Weighted clusters for the spin-1/2 J–Q model on the trellis lattice, J = (1, 1, 1), Q = 0.5

Spins 1/2 sit on the infinite trellis lattice (3³.4²). Its 2D cell has two sites (A1, A2), and A1(1,0) is A1 shifted by (1,0) cells. Each cell's five bonds form three symmetry classes:
class 1, J₁ = 1: A1–A1(1,0), A2–A2(1,0) (making chains)
class 2, J₂ = 1: A1–A2, A1–A2(1,0) (making chains)
class 3, J₃ = 1: A1–A2(0,1) (making dimers)
H = Σ J Sᵢ·Sⱼ − Q Σ R counts each bond once, with Q = 0.5 and ħ = 1. Each cell has a term R on the ring A1–A1(1,0)–A2(1,1)–A2(0,1). On a ring 1–2–3–4, R = Π₁₂Π₃₄ + Π₁₄Π₂₃, with the singlet projector Πᵢⱼ = 1/4 − Sᵢ·Sⱼ. Bound the ground-state energy per site, e.

Bounds are rounded outwards (lower ones down, upper ones up). Unless stated otherwise, gaps and percentages come from the printed numbers.

Let c₁, c₂, c₃ be the means of ⟨S·S⟩ over each class and r that of ⟨R⟩ over the rings. Then e = c₁ + c₂ + 0.5 c₃ − 0.25 r. One bond has S·S = −3/4, 1/4 at total spin 0, 1, with levels −0.75, 0.25. R lies between 0 and 3/2. Term by term, e ≥ −3 × 0.75 = −2.2500.

Any state bounds e from above. These repeat a unit along the given cell vectors, perhaps with commuting or disjoint gates on top, so that interval arithmetic can evaluate them on the infinite lattice.
optimized unit | repeated by | e ≤
18 unentangled spins | (4,1) (1,−2) | −0.5246
one 16-site cluster | (4,0) (1,−2) | −0.7364
one 16-site cluster joined by three 4-site gates | (4,0) (1,−2) | −0.8541

For Anderson's cluster bound, spread one cell's total couplings, 2 for c₁, 2 for c₂, 1 for c₃ and −0.5 for r, over the matching terms in a cluster, to make an operator W. Averaged over its symmetry copies, ⟨W⟩ = 2e in the ground state, so e ≥ λ/2 for its lowest eigenvalue λ. The weights can be tuned, and other terms added with weights that cancel over equivalent places, since neither changes that average. These are six of 50 clusters tried with tuned weights, each the best trade-off of bound and simplicity in its size range, except V, picked as a weaker contrast:
I, a class-3 bond with five of its eight neighbours: A1, A2(0,1), A1(−1,0), A2(−1,1), A1(−1,1), A1(0,1), A2(1,1)
II, A1 with four of its five neighbours and four further sites: A1, A2, A2(1,0), A1(1,0), A1(−1,0), A2(−1,0), A2(2,0), A1(0,−1), A1(1,−1)
III, a triangle with six of its seven neighbours and two further sites: A1, A2, A2(1,0), A1(1,0), A1(−1,0), A2(−1,0), A2(2,0), A1(0,−1), A1(1,−1), A1(−1,−1), A1(2,−1)
IV, a triangle with its seven neighbours and three further sites: A1, A2, A2(1,0), A2(0,1), A1(0,−1), A1(1,−1), A2(1,−1), A1(1,0), A1(−1,0), A2(−1,0), A2(2,0), A1(−1,−1), A1(2,−1)
V, a class-1 bond with its seven neighbours and four further sites: A1, A1(1,0), A2(1,0), A2, A2(2,0), A1(−1,0), A1(2,0), A2(0,1), A2(1,1), A2(−1,0), A2(3,0), A1(1,1), A1(−1,1)
VI, a square with its ten neighbours and two further sites: A1, A1(1,0), A2(1,1), A2(0,1), A1(0,1), A2(1,0), A1(1,−1), A2(0,2), A2, A1(1,1), A1(−1,1), A2(2,0), A1(−1,0), A1(2,0), A2(−1,1), A2(2,1)

The table has certified lower bounds on e, with the number of free weights in brackets. The gap is from a row's best bound to the best trial state's energy, relative to 0.8229, that state's depth below the infinite-temperature energy −0.03125.
cluster | sites | bonds by class | equal weights | tuned weights | added pair terms | added four-site terms | gap | seconds
I | 7 | 4+4+2 | −1.1436 | −0.9440 (7) | −0.9408 (12) | −0.9381 (38) | 10% | 0.2
II | 9 | 6+6+2 | −1.1319 | −0.9357 (5) | −0.9346 (9) | −0.9334 (41) | 9.6% | 0.5
III | 11 | 8+6+4 | −1.0127 | −0.9232 (8) | −0.9158 (18) | not run | 7.5% | 0.6
IV | 13 | 8+8+5 | −0.9742 | −0.9119 (10) | −0.9081 (26) | not run | 6.6% | 3
V | 13 | 8+10+2 | −1.0813 | −0.9336 (8) | −0.9160 (24) | not run | 7.5% | 4
VI | 16 | 10+12+6 | −0.9729 | −0.9088 (7) | −0.9023 (17) | not run | 5.9% | 27
On VI, tuned weights close 54% of the gap from −0.9729 and added pair terms 5.5%.

Number the sites of IV from 1 to 13. Each row's terms share its weight evenly.
for | terms | equal weight | mean in a ground state of that W | tuned weight
c₁ | 1–8, 1–9 | 0.5 | −0.420 | 0.216
c₁ | 2–3 | 0.25 | −0.180 | 0.679
c₁ | 2–10, 3–11 | 0.5 | −0.398 | 0.393
c₁ | 5–6 | 0.25 | −0.177 | 0.476
c₁ | 5–12, 6–13 | 0.5 | −0.400 | 0.236
c₂ | 1–2, 1–3 | 0.5 | −0.089 | 0.734
c₂ | 2–9, 3–8 | 0.5 | 0.052 | 0.633
c₂ | 5–7, 6–7 | 0.5 | −0.115 | 0.458
c₂ | 8–11, 9–10 | 0.5 | −0.165 | 0.175
c₃ | 1–4 | 0.2 | −0.356 | 0.135
c₃ | 2–5, 3–6 | 0.4 | −0.507 | 1.24
c₃ | 10–12, 11–13 | 0.4 | −0.536 | −0.375
r | 5–6–3–2 | −1/6 | 0.950 | −0.109
r | 6–13–11–3, 12–5–2–10 | −1/3 | 1.334 | −0.391
Equal weights let c₁ be −0.420 on 1–8 but −0.177 on the equivalent 5–6. Tuning gives these two terms the weights 0.11 and 0.48, and both means become −0.294 in a mixture of the tuned W's lowest states. For total Sᶻ = 1/2, 3/2, 5/2, 7/2, 9/2, W's lowest levels are −1.8237, −1.8237, −1.7296, −1.6274, −1.3932, and no other sector goes below the least of them. With these rounded weights, interval Cholesky factorization proves W ≥ −1.8238, so e ≥ −0.9119.

That optimum still tells apart operators that the lattice makes equivalent. Added terms equalize the sets (a), (b) and (c) in turn, each the best of up to four tried, using nine of the 16 further free weights.
set | added terms | mean just before its turn | weight
(a) | S·S on 2–6, 3–5 | 0.192 | −0.428
(a) | S·S on 2–12, 3–13 | 0.190 | −0.356
(a) | S·S on 4–8, 4–9 | 0.207 | 0.114
(a) | S·S on 5–10, 6–11 | 0.199 | 0.67
(b) | S·S on 1–5, 1–6 | 0.038 | 0.099
(b) | S·S on 2–4, 3–4 | 0.045 | 0.056
(b) | S·S on 2–7, 3–7 | 0.035 | −0.413
(b) | S·S on 5–9, 6–8 | 0.055 | 0.274
(b) | S·S on 8–13, 9–12 | 0.023 | −0.016
(c) | S·S on 1–10, 1–11 | 0.093 | 0.023
(c) | S·S on 2–8, 3–9 | 0.086 | −0.048
(c) | S·S on 7–12, 7–13 | 0.116 | 0.025
The 14 earlier weights are now 0.292, 1.056, 0.877, −0.028, −0.197, 0.95, 0.794, 0.119, 0.137, 0.171, 1.237, −0.408, −0.073, −0.427. With this rounding, W ≥ −1.8171, so e ≥ −0.9086, a gain of 0.0033. With unrounded weights, the three steps bring 41%, 52% and 7% of the gain. The table's −0.9081 comes from a separate certificate, with all 26 free weights tuned to seven decimals.

The best lower bound is the table's entry for VI with added pair terms, whose certificate isn't printed. So −0.9023 ≤ e ≤ −0.8541, which is 0.3295 to 0.3777 below the unentangled state's −0.5246. Diagonalizing 20 sites with periods (5,0) (1,−2) gives an uncertified −0.8959.
uncertified mean | optimum of cluster VI | best trial state | difference × coefficient in e
c₁ | −0.2987 | −0.2434 | 0.0553
c₂ | −0.0460 | −0.0119 | 0.0341
c₃ | −0.5344 | −0.5902 | −0.0279
r | 1.1615 | 1.2148 | −0.0133
The last column adds up to 0.0482, which is cluster VI's gap.

Retuning cluster IV, without added terms, at other values of Q gives these bounds, beside its uncertified means:
Q | e ≥ | c₁ | c₂ | c₃ | r
−0.1 | −0.5986 | −0.34 | −0.11 | −0.38 | 0.87
0.1 | −0.6937 | −0.33 | −0.09 | −0.44 | 1.01
0.3 | −0.7994 | −0.31 | −0.07 | −0.49 | 1.10
0.7 | −1.0289 | −0.28 | −0.06 | −0.56 | 1.19
0.9 | −1.1493 | −0.26 | −0.05 | −0.59 | 1.22
1.3 | −1.3963 | −0.24 | −0.04 | −0.62 | 1.25
Used as a trial state at another Q, the original ground state has energy e + (−0.5 r)(Q − 0.5), which can't be below that row's bound. Since e ≤ −0.8541, Q = 1.3 gives r ≤ (−1.3963 + 0.8541)/(−0.4) ≤ 1.356 and Q = −0.1 gives r ≥ (−0.5986 + 0.8541)/0.3 ≥ 0.851.